Temple's inequality by Wick ordering in two dimensions

(a) A particle in two dimensions has H = −∇² + V with V = x⁴/4 + y⁴/2 − xy²/2 + x² (ħ²/2m = 1). E₀ is its lowest energy. Enclose E₀ from the mean and variance of H in a Gaussian.
(b) As in (a), with V = x⁴/4 + y⁴/2 − xy²/2 + 4x².

Bounds are rounded outwards (lower ones down, upper ones up), and energy variances are rounded up. Gaps and percentages come from the rounded numbers as printed.

(a) The ground state is unchanged by every reversal of coordinates that keeps V; let E₁ be the next such level. With V₀ = 16x²/9 + 4y²/9,
  V − V₀ = (1/4)(x² − y²/2 − 14/9)² + (7/16)(y² − 26/21)² + (1/4)(xy − y)² − 2893/2268
V₀'s first such excited state is the one that grows as x times its Gaussian, at 4/3 + 2/3 + 8/3 = 14/3, so E₁ ≥ 14/3 − 2893/2268 > 33/10 = ρ. If E₁ ≥ ρ, then (H − E₀)(H − ρ) ≥ 0, so a state of mean energy η < ρ and variance σ² gives Temple's bounds η − σ²/(ρ − η) ≤ E₀ ≤ η.

If a Gaussian φ² gives x the variance α, the Wick powers :x²: = x² − α, :x³: = x³ − 3αx and :x⁴: = x⁴ − 6αx² + 3α² are orthogonal, with ⟨(:xⁿ:)²⟩ = n!αⁿ. Mixed powers are their products. In them, the constant term of Hφ/φ is η and the rest gives σ².

Take φ = e^(−x²/2 − y²/2), with variances (1/2, 1/2). Then
  Hφ/φ = x⁴/4 + y⁴/2 − xy²/2 − y² + 2
    = (1/4):x⁴: + (1/2):y⁴: − (1/2):xy²: + (3/4):x²: + (1/2):y²: − (1/4):x: + 33/16
  σ² = (1/4)²(3/2) + (1/2)²(3/2) + (1/2)²(1/4) + (3/4)²(1/2) + (1/2)²(1/2) + (1/4)²(1/2) ≤ 0.969
with 39% of that from :y⁴:. So η = 33/16 and E₀ ≥ 33/16 − 0.969/(33/10 − 33/16) = 16889/13200 > 1.279.

Take φ = e^(−2x²/3 − 2y²/3), with variances (3/8, 3/8). Then
  Hφ/φ = x⁴/4 + y⁴/2 − xy²/2 − 7x²/9 − 16y²/9 + 8/3
    = (1/4):x⁴: + (1/2):y⁴: − (1/2):xy²: − (31/144):x²: − (47/72):y²: − (3/16):x: + 1555/768
  σ² = (1/4)²(243/512) + (1/2)²(243/512) + (1/2)²(27/256) + (31/144)²(9/32) + (47/72)²(9/32) + (3/16)²(3/8) ≤ 0.321
with 37% of that from :y²:. So η = 1555/768 and E₀ ≥ 1555/768 − 0.321/(33/10 − 1555/768) > 1.773.

So 1.773 ≤ E₀ ≤ 2.025, a gap of 13% of the zero-point energy. Numerically (uncertified) E₀ ≈ 1.9703. On the same scale the lower bounds 1.279 and 1.773 miss it by 35% and 10%, and the upper bounds 2.063 and 2.025 by 4.7% and 2.8%.

(b) With V₀ = 4x² + y²,
  V − V₀ = (1/4)(x² − 1)² + (1/2)(y² − x/2 − 1)² + (3/8)(x − 2/3)² − 11/12
V₀'s first such excited state is the one that grows as x times its Gaussian, at 2 + 1 + 4 = 7, so E₁ ≥ 7 − 11/12 > 6 = ρ.

Take φ = e^(−x² − y²/2), with variances (1/4, 1/2). Then
  Hφ/φ = x⁴/4 + y⁴/2 − xy²/2 − y² + 3
    = (1/4):x⁴: + (1/2):y⁴: − (1/2):xy²: + (3/8):x²: + (1/2):y²: − (1/4):x: + 187/64
  σ² = (1/4)²(3/32) + (1/2)²(3/2) + (1/2)²(1/8) + (3/8)²(1/8) + (1/2)²(1/2) + (1/4)²(1/4) ≤ 0.571
with 66% of that from :y⁴:. So η = 187/64 and E₀ ≥ 187/64 − 0.571/(6 − 187/64) > 2.736.

Take φ = e^(−x² − 3y²/5), with variances (1/4, 5/12). Then
  Hφ/φ = x⁴/4 + y⁴/2 − xy²/2 − 36y²/25 + 16/5
    = (1/4):x⁴: + (1/2):y⁴: − (1/2):xy²: + (3/8):x²: − (19/100):y²: − (5/24):x: + 2791/960
  σ² = (1/4)²(3/32) + (1/2)²(625/864) + (1/2)²(25/288) + (3/8)²(1/8) + (19/100)²(25/72) + (5/24)²(1/4) ≤ 0.25
with 72% of that from :y⁴:. So η = 2791/960 and E₀ ≥ 2791/960 − 0.25/(6 − 2791/960) > 2.826.

So 2.826 ≤ E₀ ≤ 2.908, a gap of 2.8% of the zero-point energy. Numerically (uncertified) E₀ ≈ 2.8809. On the same scale the lower bounds 2.736 and 2.826 miss it by 5.0% and 1.9%, and the upper bounds 2.922 and 2.908 by 1.4% and 0.94%.